Extending a lower bound as orbitals are added: 6 electrons in 6 orbitals of carbodiimide

Carbodiimide (CH₂N₂, SMILES N=C=N, with its heavy atoms numbered from the left). Bond lengths in Å: N1–C, C–N3 1.20. We keep 6 electrons in 6 delocalized RHF/def2-SVP orbitals, named by their main parts, and freeze the other 16. Filled in the mean field: 1 = σ(C–N3), 2 = π(N1–C) − π(C–N3), 3 = π(N1–C) + π(C–N3). Empty: 4 = π*′(N1–C–N3), 5 = π*(N1–C–N3), 6 = σ*(C–N3).

Let a_p and b_p remove an up and a down electron from orbital p, and E_pq = a_p†a_q + b_p†b_q. Then H = Σ h_pq E_pq + ½ Σ (pq|rs) (E_pq E_rs − δ_qr E_ps) is defined by these rounded integrals, with h_pq = h_qp and (pq|rs) = (qp|rs) = (rs|pq). Any others are set to zero. That can drop small repulsion integrals. With that and the rounding, this H is only a model of the active space. Energies are in millihartree.
h11 = −3776, h22 = −2540, h33 = −2495, h44 = −2309, h55 = −2298, h66 = −2156, h12 = −4, h13 = 16, h14 = 32, h15 = 24, h16 = 58, h23 = 219, h24 = 129, h25 = 136, h26 = −11, h34 = 111, h35 = 161, h36 = −14, h45 = 44, h46 = −9, h56 = −8
(11|11) = 843, (11|22) = 477, (11|33) = 460, (11|44) = 526, (11|55) = 512, (11|66) = 767, (22|22) = 426, (22|33) = 418, (22|44) = 447, (22|55) = 434, (22|66) = 474, (33|33) = 423, (33|44) = 434, (33|55) = 441, (33|66) = 459, (44|44) = 522, (44|55) = 481, (44|66) = 537, (55|55) = 519, (55|66) = 522, (66|66) = 762
(12|12) = 47, (13|13) = 42, (14|14) = 28, (15|15) = 27, (16|16) = 159, (23|23) = 131, (24|24) = 75, (25|25) = 55, (26|26) = 23, (34|34) = 61, (35|35) = 69, (36|36) = 21, (45|45) = 24, (46|46) = 46, (56|56) = 43
(11|16) = −44, (11|23) = −128, (11|24) = −35, (11|25) = −67, (11|34) = −60, (11|35) = −52, (11|45) = −21, (44|16) = 32, (44|24) = −45, (44|35) = −34, (55|16) = 40, (55|24) = −36, (55|35) = −45, (66|16) = −49, (66|23) = −115, (66|24) = −29, (66|25) = −68, (66|34) = −64, (66|35) = −48, (66|45) = −22
(12|13) = −36, (12|46) = −38, (13|46) = 22, (13|56) = −31, (14|26) = −22, (14|46) = 16, (15|36) = −19, (15|56) = 19, (16|23) = 59, (16|24) = −71, (16|25) = 33, (16|34) = 50, (16|35) = −56, (23|25) = 68, (23|34) = 72, (23|45) = 35, (24|35) = 56, (25|34) = 51

We have numbered the empty orbitals roughly in order of falling occupation, from a preliminary diagonalization of the whole active space. We begin with orbitals 1 to 4, dropping every term of H that has another, and then bring back the others one at a time. H, E₀, the operators and the sums over orbitals always refer to the orbitals kept so far.

E₀ is the lowest energy of this finite-basis H for 6 electrons with total spin 0. ⟨H⟩ is linear in the moments γ_pq = ⟨E_pq⟩ and Γ(pq|rs) = ⟨E_pq E_rs⟩ − δ_qr γ_ps, the spin-free one- and two-electron reduced density matrices (RDMs). As H is real, we can take the state to be real, with γ_pq = γ_qp and Γ(pq|rs) = Γ(rs|pq) = Γ(qp|sr). Minimizing ⟨H⟩ over all values of the moments that meet a chosen set of necessary conditions is a semidefinite program, and gives a lower bound (the variational 2-RDM method, or bootstrap).

Our operators are the excitations E_pq, the triplet excitations M_pq = √6 b_p†a_q, the singlet pairs S_pq = b_q a_p + b_p a_q, the triplet pairs T_pq = √6 a_q a_p, the hole pairs S† and T†, and c_p = √2 a_p and c†. The square roots only clear fractions. Averaging a state over all directions of its spin leaves γ and Γ unchanged, so we always do so, for trial states too. Then γ and Γ determine the averages of our operators' products. Normal ordering gives
⟨E_pq†E_rs⟩ = δ_pr γ_qs + Γ(qp|rs)
⟨M_pq†M_rs⟩ = 3δ_pr γ_qs − Γ(qp|rs) − 2Γ(qs|rp)
⟨S_pq†S_rs⟩ = Γ(pr|qs) + Γ(ps|qr)
⟨T_pq†T_rs⟩ = Γ(pr|qs) − Γ(ps|qr)
For holes, add 2δ_pq w_rs + 2δ_rs w_pq − δ_ps w_rq − δ_rq w_ps to each Γ(pq|rs), where w = δ − γ.

The N-representability conditions that we impose are:
- Sum rules, two for the number of electrons and one for the total spin: Σ γ_pp = 6, Σ_r Γ(pq|rr) = 5γ_pq and Σ_r Γ(pr|rq) = −γ_pq.
- Box bounds: 0 ≤ γ_pp ≤ 2, 0 ≤ Γ(pp|qq) ≤ 4, and any other γ is within ±1 and Γ within ±2.
- ⟨A†A⟩ ≥ 0 for each single operator A above.
- The square O†O has ⟨O†O⟩ ≥ 0 for every real combination O of the operators in a chosen basis, so that their moment matrix ⟨A†B⟩ is positive semidefinite. It has a block for each type of operator, and the constant 1 counts as type E. Complete blocks give the P (S, T), Q (S†, T†) and G (E, M) conditions. With only two holes, as at the start, Q alone would already be exact.

This H is small enough to diagonalize, so we do that first. To make a trial state, we take the main kets of the exact lowest state, and optimize and round their amplitudes. This trial state, which we don't normalize, gives an upper bound. In its kets, pq creates the singlet pair a_p†b_q† + a_q†b_p†, and pp creates a_p†b_p†.
ψ = 200|11 22 33⟩ − 13|11 33 44⟩ − 10|11 22 44⟩ − 6|14 22 33⟩ + 3|11 22 34⟩ + 2|11 24 33⟩ − 2|22 33 44⟩
Its energy is U ≈ −10960.779, and its correlation energy, counted from the determinant of its most occupied natural orbitals, is 8.2. The orbitals hold 2.00, 1.99, 1.99 and 0.02 electrons. By the gap we mean U minus the lower bound, and by a gain or loss a rise or fall of the lower bound. We also solve with complete blocks beforehand, and use that bound and E₀ to judge our progress and decide when to stop.

We start with these operators in the basis:
Complete blocks: S, T
The bound is then −11854.

At each step we look for single operators or small groups that would rule out the current minimizer, and shortlist them, mainly by cheap estimates that use ψ. We try each candidate by solving again, and keep the one that raises the bound most per operator. Those that we show or work through are picked afterwards: the winner, and a sample that favours large gains and violations. Choices are made before rounding, and ties or very near ties are broken arbitrarily. Gains, losses and computed bounds follow from the rounded gaps, so a very small gain or loss shows as zero. Moments, matrix entries, weights and other diagnostics are each rounded from unrounded values, so they can disagree in the last digits, or show as zero when small. Numbers are computed in floating point unless they are called proved. Proved bounds are rounded outwards, and the windows between them come from the printed numbers, as do percentages. By the minimizer we mean the optimal moments, taken near their analytic centre if they aren't unique.

In tables, O combines the new operators, and perhaps some already in the basis, so that its square has a negative average at the minimizer.

Steps 1 to 6, showing only what we keep:
step | gap | add | O | ⟨O†O⟩ | in ψ | gain
1 | 893 | M12, M13 | M12 + M13 | −5.7 | 0.01 | 342
2 | 551 | M23, M32 | M23 − M32 | −12 | 0.1 | 165
3 | 386 | M14 | M13 + M14 | −3.7 | 0.01 | 72
4 | 314 | M21 | M13 + 0.9 M21 | −4.2 | 0.03 | 55
5 | 259.2 | M33 | M33 − 0.9 M32 | −2.6 | 0.01 | 60.1
6 | 199.1 | M24 | M33 − 0.9 M24 | −2.9 | 0.02 | 67.2

The dual solution is a certificate: it writes ⟨H⟩ as the bound plus nonnegative terms, such as weighted squares. A term's slack is its value in ψ, so the slacks add up to the gap and show where the bound, or ψ, falls short. In a tight certificate, an operator's square can therefore have a large weight only if the operator nearly annihilates ψ. A certificate's split into squares isn't unique, so squares that we quote in different places can come from different splits. If a square averages to −v at the minimizer, forcing it up to zero should raise the bound by about kv²/2, where k is its stiffness. A new operator often gains more than that, since it allows other squares too. One extra solve gives the stiffness of every square: 1/k = gᵀ(∇²Φ)⁻¹g, where g is the gradient of that average with respect to the independent moments, and Φ = −μ Σ log det is the interior-point solver's barrier, summed over the blocks and scalar inequalities, at the central path's point with μ = gap/200.

Step 7. The gap is 131.9. We try 22 candidates, and show 10.
Slack in each block or other part of the certificate, leaving out any that rounds to zero: M 4, S 114, T 14.
Terms with most slack, taking at most one from each block: the square of S24 + 0.33 S33 + 0.28 S11 + 0.27 S44 + … with weight 119 has 98.
(a) The minimizer has Γ(13|13) = −1.91 (0.00 in ψ; coefficient 42 in ⟨H⟩, counting every term with this moment), γ11 = 1.99, γ33 = 1.93 and Γ(13|31) = −1.92. For O = E13 + E31,
⟨O†O⟩ = [γ33 + Γ(13|31)] + [γ11 + Γ(13|31)] + 2Γ(13|13) = 0.01 + 0.07 − 3.82 = −3.74, against 0.01 in ψ.
Adding E13 and E31 would give the enlarged matrix the lowest eigenvalue −1.9, whose eigenvector's square has stiffness 44, which suggests a gain of 79. They gain 38.5.
(b) The minimizer has Γ(11|33) = 3.85. For O = M13 − M31,
⟨O†O⟩ = [3γ33 − 2Γ(11|33) − Γ(13|31)] + [3γ11 − 2Γ(11|33) − Γ(13|31)] + 6Γ(13|13) = 0.01 + 0.19 − 11.46 = −11.26, against less than 0.1 in ψ.
Adding M31 would give eigenvalue −5.7 and stiffness 5.0, so we expect 81. It gains 41.6.
(c) The minimizer has Γ(12|41) = 0.20 (−0.02 in ψ; coefficient 0 in ⟨H⟩) and γ24 = 0.09 (0.02 in ψ; coefficient 258 in ⟨H⟩). For A = T12† and B = T14†,
⟨A†A⟩ = 6 − 3γ11 − 3γ22 + Γ(11|22) − Γ(12|21) = 0
⟨A†B⟩ = −3γ24 + Γ(11|24) − Γ(12|41) = −0.43, ⟨B†B⟩ = 6 − 3γ11 − 3γ44 + Γ(11|44) − Γ(14|41) = 0
So O = A + B has ⟨O†O⟩ = −0.86, against 0 in ψ.
Adding T12† and T14† would give eigenvalue −0.43 and stiffness 30, so we expect 2.8. They gain 3.4.
Gains from other candidates: E13 and E14 → 21.7; E13 and E34 → 4.1; M34 → 11.5; M42 → 10.7; S11† and S33† → 38.8; S14† and S33† → 4.9; T23† and T24† → 22.2.
We keep M31, which moves an electron from σ(C–N3) to π(N1–C) + π(C–N3) and flips its spin. Since M31 puts an electron into the nearly full π(N1–C) + π(C–N3), it nearly annihilates ψ, and its square averages to only 0.016 there. The new certificate has M31 in the square of M13 − 0.53 M12 − 0.47 M24 − 0.26 M31 + …, with weight 21, and its cross terms with M31 supply 33 of the coefficient 42 of Γ(13|13) in ⟨H⟩.

Steps 8 to 14, showing only what we keep:
step | gap | add | O | ⟨O†O⟩ | in ψ | gain
8 | 90.3 | M34 | M23 − M34 | −1.7 | 0.05 | 36.1
9 | 54.2 | M22 | M12 + M22 | −2.4 | <0.01 | 34.7
10 | 19.53 | M43 | M13 − 0.1 M43 | −0.10 | 0.030 | 9.78
11 | 9.75 | M42 | M24 − 0.5 M32 − 0.1 M42 | −0.080 | 0.0087 | 3.19
12 | 6.56 | M11 | M11 − 0.7 M32 | −0.062 | 0.013 | 2.37
13 | 4.19 | M41 | M14 + 0.9 M11 − 0.5 M23 − 0.1 M41 | −0.026 | 0.030 | 1.11
14 | 3.08 | S22†, S33†, S44† | S22† + S33† + 0.2 S44† | −0.091 | 0.029 | 2.33

With 18 operators added, the gap is 0.751. We stop here to keep the program small. We try removing each operator in turn, and drop 16 that add little. We keep these, with a gap of 0.751:
Block M: all but M44
Block S†: S22†, S33†, S44†

The sum-of-squares certificate for the conditions that we chose, rounded to rational numbers and verified in exact arithmetic, proves E₀ ≥ −10961.531.

With the trial state, we have proved −10961.531 ≤ E₀ ≤ −10960.779, a window of 0.752, or 9.2% of ψ's correlation energy. Our earlier diagonalization gave E₀ ≈ −10960.791, so the lower bound is off by 0.740 and the upper by 0.012.

Now bring back orbital 5, π*(N1–C–N3). That can lower E₀, so the last lower bound need not hold.

As before, we first diagonalize H, solve with complete blocks, and make a trial state:
ψ = 200|11 22 33⟩ − 13|11 22 55⟩ − 13|11 33 44⟩ − 10|11 22 44⟩ + 10|11 23 45⟩ − 9|11 33 55⟩ − 6|14 22 33⟩ − 4|15 22 33⟩ + 3|11 22 34⟩ + 3|11 44 55⟩ − 2|22 33 44⟩ − 2|22 33 55⟩ + |11 35 44⟩
Its energy is U ≈ −10979.754. The orbitals hold 2.00, 1.98, 1.98, 0.03 and 0.02 electrons, each rounded separately.

With the basis that we have, the bound is −14183.

No operator in the basis acts on the new orbital yet. So for as long as box bounds account for over 30% of the gap, we try whole classes of operators that do, and keep the class that gains most per operator if it closes at least a fifth of the gap. The gap is 3203.
Terms with most slack: 136(2 + Γ(23|52)) has 272; 136(2 + Γ(23|25)) has 272.
The off-diagonal moments that lower the minimizer's energy most, relative to ψ, are Γ(23|52) = −2 (0.00 in ψ; coefficient 136 in ⟨H⟩), Γ(23|25) = −2 (0.00 in ψ; coefficient 136 in ⟨H⟩), γ25 = −1 (0.00 in ψ; coefficient 272 in ⟨H⟩) and Γ(11|25) = 2 (0.00 in ψ; coefficient −134 in ⟨H⟩).
add | gain
E15, E25, E35, E45 | 35
E15, E25, E35, E45, E51, E52, E53, E54, E55 | 587
E51, E52, E53, E54 | 31
M15, M25, M35, M45 | 2625
M15, M25, M35, M45, M51, M52, M53, M54, M55 | 3162
M51, M52, M53, M54 | 2096
S15, S25, S35, S45, S55 | 159
S15†, S25†, S35†, S45†, S55† | 814
T15, T25, T35, T45 | 0
T15†, T25†, T35†, T45† | 0
We keep M15, M25, M35 and M45.

The gap is 578.
Terms with most slack: 69(2 + Γ(35|35)) has 129; 55(2 + Γ(25|25)) has 105.
Off the diagonal, the energy is lowered most by Γ(11|23) = 1.25 (0.00 in ψ; coefficient −256 in ⟨H⟩), γ25 = −0.84 (0.00 in ψ; coefficient 272 in ⟨H⟩) and Γ(24|53) = −2 (0.01 in ψ; coefficient 112 in ⟨H⟩).
add | gain
E15, E25, E35, E45 | 37
E15, E25, E35, E45, E51, E52, E53, E54, E55 | 345
E51, E52, E53, E54 | 93
M51, M52, M53, M54 | 436
M51, M52, M53, M54, M55 | 537
S15, S25, S35, S45, S55 | 115
S15†, S25†, S35†, S45†, S55† | 422
T15, T25, T35, T45 | 2
T15†, T25†, T35†, T45† | 46
We keep M51, M52, M53 and M54.

Step 1. The gap is 141.7. We try 24 candidates, and show 9.
add | lowest eigenvector of the enlarged matrix | eigenvalue −v | eigenvector's square in ψ | k | kv²/2 | gain
E12, E13 | 0.7 E13 + 0.7 E12 | −0.86 | 0.003 | 320 | 118 | 85.3
M44 | 0.7 M44 + 0.4 M24 − 0.4 M35 + 0.3 M42 + … | −8.0 | 1.3 | 5.3 | 170 | 101.1
M55 | 0.7 M55 − 0.4 M24 + 0.4 M35 − 0.3 M42 + … | −8.2 | 1.3 | 6.8 | 229 | 101.1
S25, S34, S45 | 0.7 S45 + 0.5 S25 + 0.5 S34 | −3.2 | 0.01 | 51 | 261 | 99.0
S25, S45 | 0.7 S45 + 0.7 S25 | −2.0 | 0.02 | 100 | 200 | 84.4
S35, S55 | 0.8 S35 − 0.6 S55 | −1.7 | 0.02 | 160 | 231 | 91.3
S11† | 0.7 S11† + 0.5 S33† + 0.5 S22† + 0.2 S44† | −1.0 | 0.09 | 170 | 85 | 46.2
S25†, S45† | 0.7 S25† + 0.7 S45† + 0.2 S33† + 0.1 S22† + … | −2.1 | 0.91 | 41 | 90 | 55.0
S35† | 0.7 S35† + 0.5 S22† + 0.4 S44† + 0.4 S33† | −1.2 | 0.43 | 210 | 151 | 97.7
We keep M44, which flips the spin in π*′(N1–C–N3).

Step 2. The gap is 40.6. We try 23 candidates, and show 8.
Slack by part: single operators 0.2, M 36.3, S† 4.1.
Terms with most slack: the square of M25 − 0.93 M11 + 0.56 M34 − 0.34 M33 + … with weight 48 has 12; the square of S22† + 0.9 S33† + 0.27 S44† with weight 29 has 4.1.
Off the diagonal, the energy is lowered most by Γ(24|35) = −0.33 (−0.10 in ψ; coefficient 112 in ⟨H⟩), γ35 = −0.07 (0.00 in ψ; coefficient 322 in ⟨H⟩) and Γ(25|34) = −0.24 (−0.10 in ψ; coefficient 102 in ⟨H⟩).
add | eigenvector | −v | in ψ | k | kv²/2 | gain
E23, E45 | 0.7 E23 + 0.7 E45 | −0.16 | 0.007 | 170 | 2.2 | 5.8
E23, E45, E54 | 0.7 E23 + 0.5 E45 + 0.5 E54 | −0.22 | 0.008 | 150 | 3.6 | 9.9
S24, S35 | 0.7 S35 + 0.7 S24 | −0.068 | 0.0018 | 1800 | 4.2 | 11.3
S25, S34 | 0.7 S25 + 0.7 S34 | −0.068 | 0.0023 | 1700 | 3.9 | 10.2
S11† | 0.7 S11† + 0.5 S22† + 0.5 S33† + 0.2 S44† | −0.071 | 0.057 | 430 | 1.1 | 2.2
S55† | 0.7 S33† + 0.7 S22† + 0.2 S55† + 0.2 S44† | −0.15 | 0.10 | 790 | 8.9 | 9.2
T25, T34 | 0.7 T25 + 0.7 T34 | −0.22 | 0.006 | 46 | 1.1 | 3.9
T25†, T34† | 0.7 T25† + 0.7 T34† | −0.23 | 0.001 | 48 | 1.3 | 4.4
We keep S55†, which puts a singlet pair into π*(N1–C–N3). The new certificate has S55† in the square of S33† + 0.99 S22† + 0.18 S55† + 0.18 S44†, with weight 57, and its cross terms with S55† supply 41 of the coefficient 55 of Γ(25|25) in ⟨H⟩.

Steps 3 to 8, showing only what we keep:
step | gap | add | O | ⟨O†O⟩ | in ψ | gain
3 | 31.4 | S23†, S45† | S23† + 0.3 S45† | −0.13 | 0.079 | 17.6
4 | 13.77 | S11† | S11† + 0.6 S22† + 0.1 S44† | −0.042 | 0.016 | 2.86
5 | 10.91 | S24†, S35† | S24† + S35† | −0.037 | 0.0006 | 1.37
6 | 9.54 | E24, E35, E42, E53 | E24 + E35 + 0.3 E42 + 0.3 E53 | −0.45 | 0.14 | 2.68
7 | 6.86 | S25†, S34† | S25† + S34† | −0.032 | 0.0018 | 0.93
8 | 5.93 | E55 | E24 + 0.7 E35 + 0.4 E55 + 0.16 E53 + 0.15 E42 | −0.015 | 0.019 | 0.33

With 22 operators added, the gap is 5.60. We stop here to keep the program small. We try removing each operator in turn, but drop none.

The sum-of-squares certificate for the conditions that we chose, rounded to rational numbers and verified in exact arithmetic, proves E₀ ≥ −10985.36.

With the trial state, we have proved −10985.36 ≤ E₀ ≤ −10979.75, a window of 5.61. Our earlier diagonalization gave E₀ ≈ −10980.01, so the lower bound is off by 5.35 and the upper by 0.26.

Now bring back orbital 6, σ*(C–N3).

As before, we first diagonalize H, solve with complete blocks, and make a trial state:
ψ = 500|11 22 33⟩ − 32|11 22 55⟩ − 32|11 33 44⟩ − 24|11 22 44⟩ + 24|11 23 45⟩ − 23|11 33 55⟩ − 23|22 33 66⟩ − 14|14 22 33⟩ + 11|11 22 34⟩ − 11|15 22 33⟩ − 10|16 22 34⟩ + 8|16 24 33⟩ − 7|12 33 46⟩ + 6|11 44 55⟩ − 6|13 22 56⟩ + 6|16 22 35⟩ − 6|16 25 33⟩ − 5|11 22 35⟩ + 5|11 22 36⟩ − 5|16 22 33⟩ − 5|22 33 44⟩ + 4|11 26 33⟩ − 4|11 33 66⟩ − 4|22 33 55⟩ − 3|11 22 66⟩ − 2|23 45 66⟩ + 2|33 44 66⟩ − |16 23 45⟩ − |16 24 55⟩ − |16 35 44⟩
Its energy is U ≈ −11002.427, and its correlation energy, counted from its first ket, is 52. The orbitals hold 1.99, 1.98, 1.97, 0.03, 0.02 and 0.01 electrons.

With the basis that we have, the bound is −16434.

The gap is 5432.
Slack by part: box bounds 5290, single operators 8, E 6, M 51, S† 77.
Terms with most slack: 159(2 + Γ(16|16)) has 304; 142(2 − Γ(16|42)) has 286; 142(2 − Γ(16|24)) has 271.
Off the diagonal, the energy is lowered most by Γ(23|66) = 2 (0.00 in ψ; coefficient −230 in ⟨H⟩), Γ(16|16) = −2 (−0.09 in ψ; coefficient 159 in ⟨H⟩) and Γ(16|42) = 2 (−0.01 in ψ; coefficient −142 in ⟨H⟩).
add | gain
E16, E26, E36, E46, E56 | 1538
E16, E26, E36, E46, E56, E61, E62, E63, E64, E65, E66 | 2375
E61, E62, E63, E64, E65 | 819
M16, M26, M36, M46, M56 | 3674
M16, M26, M36, M46, M56, M61, M62, M63, M64, M65, M66 | 5214
M61, M62, M63, M64, M65 | 3252
S16, S26, S36, S46, S56, S66 | 253
S16†, S26†, S36†, S46†, S56†, S66† | 1421
T16, T26, T36, T46, T56 | 461
T16†, T26†, T36†, T46†, T56† | 256
We keep M16, M26, M36, M46 and M56.

The gap is 1758.
Off the diagonal, the energy is lowered most by Γ(23|66) = 1.80 (0.00 in ψ; coefficient −230 in ⟨H⟩), Γ(16|16) = −2 (−0.09 in ψ; coefficient 159 in ⟨H⟩) and Γ(16|24) = 1.44 (0.09 in ψ; coefficient −142 in ⟨H⟩).
add | gain
E16, E26, E36, E46, E56 | 583
E16, E26, E36, E46, E56, E61, E62, E63, E64, E65, E66 | 1380
E61, E62, E63, E64, E65 | 369
M61, M62, M63, M64, M65 | 1237
M61, M62, M63, M64, M65, M66 | 1540
S16, S26, S36, S46, S56, S66 | 394
S16†, S26†, S36†, S46†, S56†, S66† | 1040
T16, T26, T36, T46, T56 | 482
T16†, T26†, T36†, T46†, T56† | 291
We keep M61, M62, M63, M64, M65 and M66.

Steps 1 to 11, showing only what we keep:
step | gap | add | O | ⟨O†O⟩ | in ψ | gain
1 | 217.8 | E16 | E16 − 0.4 E42 − 0.3 E53 | −0.59 | 0.40 | 40.6
2 | 177.2 | E43 | E16 + 0.5 E43 | −0.44 | 0.43 | 52.9
3 | 124.3 | E52 | E16 + 0.4 E52 | −0.20 | 0.29 | 26.0
4 | 98.3 | E61 | E16 − 0.4 E24 + 0.3 E61 − 0.2 E42 + 0.1 E43 | −0.082 | 0.16 | 25.0
5 | 73.3 | E32 | E32 + 0.6 E16 + 0.4 E55 | −0.13 | 0.044 | 11.5
6 | 61.8 | E34 | E32 + E34 − 0.6 E24 + 0.2 E61 | −0.12 | 0.081 | 10.7
7 | 51.1 | S66† | S11† + S22† + 0.9 S33† + 0.3 S66† + 0.2 S44† + 0.2 S55† | −0.26 | 0.29 | 5.7
8 | 45.4 | E25 | E16 + 0.8 E25 + 0.1 E43 + 0.1 E52 + 0.1 E61 | −0.046 | 0.015 | 4.7
9 | 40.7 | E23 | E23 + 0.9 E16 | −0.061 | 0.046 | 4.6
10 | 36.1 | E54 | E32 + E54 | −0.094 | 0.020 | 4.9
11 | 31.2 | E66 | E32 − 0.8 E66 + 0.6 E55 + 0.5 E54 | −0.043 | 0.038 | 2.5

Step 12. The gap is 28.73. We try 31 candidates, and show 10.
Slack by part: single operators 2.2, E 5.8, M 17.0, S† 3.7.
Terms with most slack: the square of M16 − 0.82 M12 − 0.8 M13 + 0.57 M11 + … with weight 41 has 6; the square of E16 + 0.27 E32 + 0.26 E25 + 0.24 E34 + … with weight 395 has 3.5.
(a) The minimizer has Γ(44|55) = 0.05 (0.01 in ψ) and Γ(16|44) = −0.023 (−0.002 in ψ; coefficient 64 in ⟨H⟩). For A = E16, B = E44, C = E35 and D = E55,
⟨A†A⟩ = γ66 + Γ(16|61) = 0.031
⟨A†B⟩ = Γ(16|44) = −0.023, ⟨B†B⟩ = γ44 + Γ(44|44) = 0.075
⟨A†C⟩ = Γ(16|53) = −0.024, ⟨B†C⟩ = Γ(35|44) = −0.012, ⟨C†C⟩ = γ55 + Γ(35|53) = 0.044
⟨A†D⟩ = Γ(16|55) = −0.002, ⟨B†D⟩ = Γ(44|55) = 0.054, ⟨C†D⟩ = Γ(35|55) = 0.007, ⟨D†D⟩ = γ55 + Γ(55|55) = 0.059
So O = A + 0.9B + 0.8C − 0.8D has ⟨O†O⟩ = −0.023, against 0.047 in ψ.
Adding E44 would give eigenvalue −0.027 and stiffness 1500, so we expect 0.55. It gains 1.33.
(b) The minimizer has Γ(12|64) = 0.023 (0.002 in ψ; coefficient −76 in ⟨H⟩) and γ66 = 0.028 (0.011 in ψ). For A = S16†, B = S24† and C = S35†,
⟨A†A⟩ = 2 − γ11 − γ66 + Γ(11|66) + Γ(16|61) = 0.007
⟨A†B⟩ = Γ(12|64) + Γ(14|62) = 0.012, ⟨B†B⟩ = 2 − γ22 − γ44 + Γ(22|44) + Γ(24|42) = 0.011
⟨A†C⟩ = Γ(13|65) + Γ(15|63) = 0.008, ⟨B†C⟩ = Γ(23|45) + Γ(25|43) = −0.006, ⟨C†C⟩ = 2 − γ33 − γ55 + Γ(33|55) + Γ(35|53) = 0.012
So O = A − 0.8B − 0.6C has ⟨O†O⟩ = −0.016, against 0.018 in ψ.
Adding S16† would give eigenvalue −0.016 and stiffness 5100, so we expect 0.65. It gains 1.14.
Gains from other candidates: the constant → 1.16; E11 → 1.19; E12 and E64 → 2.00; E21 and E46 → 1.65; E22 → 1.10; E45 → 1.27; S12† → 0.03; S56† → 0.16.
We keep E44, which counts the electrons in π*′(N1–C–N3).

Step 13. The gap is 27.40. We try 31 candidates, and show 7.
Off the diagonal, the energy is lowered most by γ24 = −0.04 (0.00 in ψ; coefficient 258 in ⟨H⟩), γ35 = −0.053 (−0.019 in ψ; coefficient 322 in ⟨H⟩) and Γ(16|16) = −0.14 (−0.09 in ψ; coefficient 159 in ⟨H⟩).
add | eigenvector | −v | in ψ | k | kv²/2 | gain
1 | 0.6 E24 − 0.5 E34 + 0.5 E35 + 0.1 + … | −0.010 | 0.0065 | 12000 | 0.60 | 1.06
E12, E64 | 0.8 E12 − 0.6 E64 − 0.08 E55 − 0.06 E32 + … | −0.040 | 0.0073 | 2000 | 1.6 | 2.00
E15 | 0.7 E16 − 0.5 E15 − 0.3 E34 + 0.2 E66 + … | −0.0038 | 0.0063 | 1600 | 0.01 | 0.03
E21, E46 | 0.8 E46 − 0.6 E21 + 0.09 E55 − 0.09 E44 + … | −0.040 | 0.0055 | 1700 | 1.4 | 1.57
E22 | 0.6 E24 − 0.5 E34 + 0.5 E35 + 0.05 E22 + … | −0.010 | 0.0069 | 11000 | 0.55 | 1.06
S12†, S13†, S46†, S56† | 0.8 S12† − 0.6 S13† − 0.1 S46† − 0.09 S23† + … | −0.037 | 0.019 | 4900 | 3.4 | 5.63
T14, T15, T26, T36 | 0.6 T26 − 0.6 T36 − 0.4 T14 + 0.3 T15 | −0.053 | 0.0087 | 1400 | 2.0 | 2.84
We keep S12†, S13†, S46† and S56†.

Step 14. The gap is 21.77. We try 29 candidates, and show 6.
add | eigenvector | −v | in ψ | k | kv²/2 | gain
E33 | 0.6 E34 − 0.5 E24 − 0.5 E35 − 0.04 E33 + … | −0.0067 | 0.0048 | 11000 | 0.25 | 0.54
E45 | 0.6 E45 + 0.5 E23 + 0.4 E54 + 0.4 E32 + … | −0.020 | 0.0030 | 2300 | 0.46 | 1.31
S14† | 0.6 S14† − 0.6 S11† − 0.3 S25† + 0.3 S12† + … | −0.0037 | 0.0063 | 2500 | 0.02 | 0.04
S16† | 0.7 S16† − 0.5 S24† − 0.4 S35† + 0.2 S23† + … | −0.013 | 0.0081 | 6200 | 0.52 | 0.76
T16, T24, T35 | 0.7 T35 + 0.5 T24 − 0.5 T16 | −0.041 | 0.0029 | 870 | 0.73 | 1.45
T16†, T24†, T35† | 0.7 T24† − 0.5 T16† + 0.5 T35† | −0.041 | 0.0024 | 910 | 0.76 | 1.38
We keep E45, which moves an electron from π*(N1–C–N3) to π*′(N1–C–N3). Since E45 takes an electron from the nearly empty π*(N1–C–N3), it nearly annihilates ψ, and its square averages to only 0.033 there. The new certificate has E45 in the square of E23 + 0.86 E32 + 0.8 E45 + 0.75 E54 + …, with weight 41, and its cross terms with E45 supply 65 of the coefficient 70 of Γ(23|54) in ⟨H⟩.

Step 15. The gap is 20.46. We try 29 candidates, and show 9.
Slack by part: single operators 1.9, E 4.7, M 10.6, S† 3.3.
Terms with most slack: the square of M13 + 0.9 M12 + 0.45 M15 + 0.35 M14 + … with weight 39 has 3.4; the square of E16 + 0.33 E34 + 0.3 E32 + 0.29 E25 + … with weight 360 has 2.6.
Off the diagonal, the energy is lowered most by γ24 = −0.04 (0.00 in ψ; coefficient 258 in ⟨H⟩), γ35 = −0.049 (−0.019 in ψ; coefficient 322 in ⟨H⟩), Γ(16|16) = −0.14 (−0.09 in ψ; coefficient 159 in ⟨H⟩) and Γ(35|35) = −0.21 (−0.13 in ψ; coefficient 69 in ⟨H⟩).
add | eigenvector | −v | in ψ | k | kv²/2 | gain
1 | 0.5 E34 − 0.5 E24 − 0.5 E35 − 0.09 + … | −0.0080 | 0.0061 | 12000 | 0.38 | 0.72
E11 | 0.6 E34 − 0.5 E24 − 0.5 E35 − 0.05 E11 + … | −0.0086 | 0.0068 | 12000 | 0.44 | 0.78
E22 | 0.5 E24 − 0.5 E34 + 0.5 E35 + 0.05 E22 + … | −0.0081 | 0.0065 | 11000 | 0.36 | 0.70
E33 | 0.6 E24 − 0.5 E34 + 0.5 E35 + 0.05 E33 + … | −0.0080 | 0.0062 | 12000 | 0.38 | 0.69
E46 | 0.4 E45 + 0.4 E32 + 0.4 E54 − 0.4 E46 + … | −0.0022 | 0.0041 | 1400 | <0.01 | 0.01
S16† | 0.7 S16† − 0.5 S24† − 0.4 S35† + 0.2 S23† + … | −0.012 | 0.0086 | 7100 | 0.51 | 0.69
T16, T24, T35 | 0.6 T35 + 0.6 T24 − 0.6 T16 | −0.040 | 0.0025 | 800 | 0.64 | 1.40
T16†, T24†, T35† | 0.6 T24† − 0.6 T16† + 0.5 T35† | −0.041 | 0.0024 | 810 | 0.68 | 1.39
T16†, T46† | T16† − 0.04 T46† | −0.010 | 0.0070 | 10000 | 0.50 | 0.72
We keep E11, which counts the electrons in σ(C–N3).

With 29 operators added, the gap is 19.68. We stop here to keep the program small. We try removing each operator in turn, but drop none.

The sum-of-squares certificate for the conditions that we chose, rounded to rational numbers and verified in exact arithmetic, proves E₀ ≥ −11022.11. These are some of its main squares:
weight | operator | slack
507 | E16 + 0.14 E34 + 0.13 E25 − 0.12 E66 + … | 1.8
130 | S11† + 0.33 S22† + 0.31 S33† + 0.09 S66† + … | 1.2
96 | S23† + 0.4 S25† + 0.35 S34† + 0.31 S35† + … | 0.1
69 | E24 + 0.97 E35 − 0.39 E34 − 0.37 E25 + … | 0.6
49 | M11 − 0.43 M24 − 0.42 M35 + 0.42 M66 + … | 1.2
To see why S11† and S66† go together, note that S11†|22 33 66⟩ = S66†|11 22 33⟩. These kets have amplitudes −23 and 500 in ψ, so they cancel in S11† + 0.046 S66†. Its square averages to 0.00079 in ψ, against 0.0091 for S11† alone.

With the trial state, we have proved −11022.11 ≤ E₀ ≤ −11002.42, a window of 19.69, or 38% of ψ's correlation energy. Our earlier diagonalization gave E₀ ≈ −11003.43, so the lower bound is off by 18.68 and the upper by 1.01.

Here is a summary, with the gaps that complete blocks would leave, alone and with the T1 and T2 conditions (⟨O†O + OO†⟩ ≥ 0 for every cubic O):
orbitals | operators kept | gap | with P, Q and G | with T1 and T2 too
4 | 18 | 0.751 | 0.012 | 0.012
5 | 40 | 5.60 | 1.942 | 0.267
6 | 69 | 19.68 | 5.59 | 1.093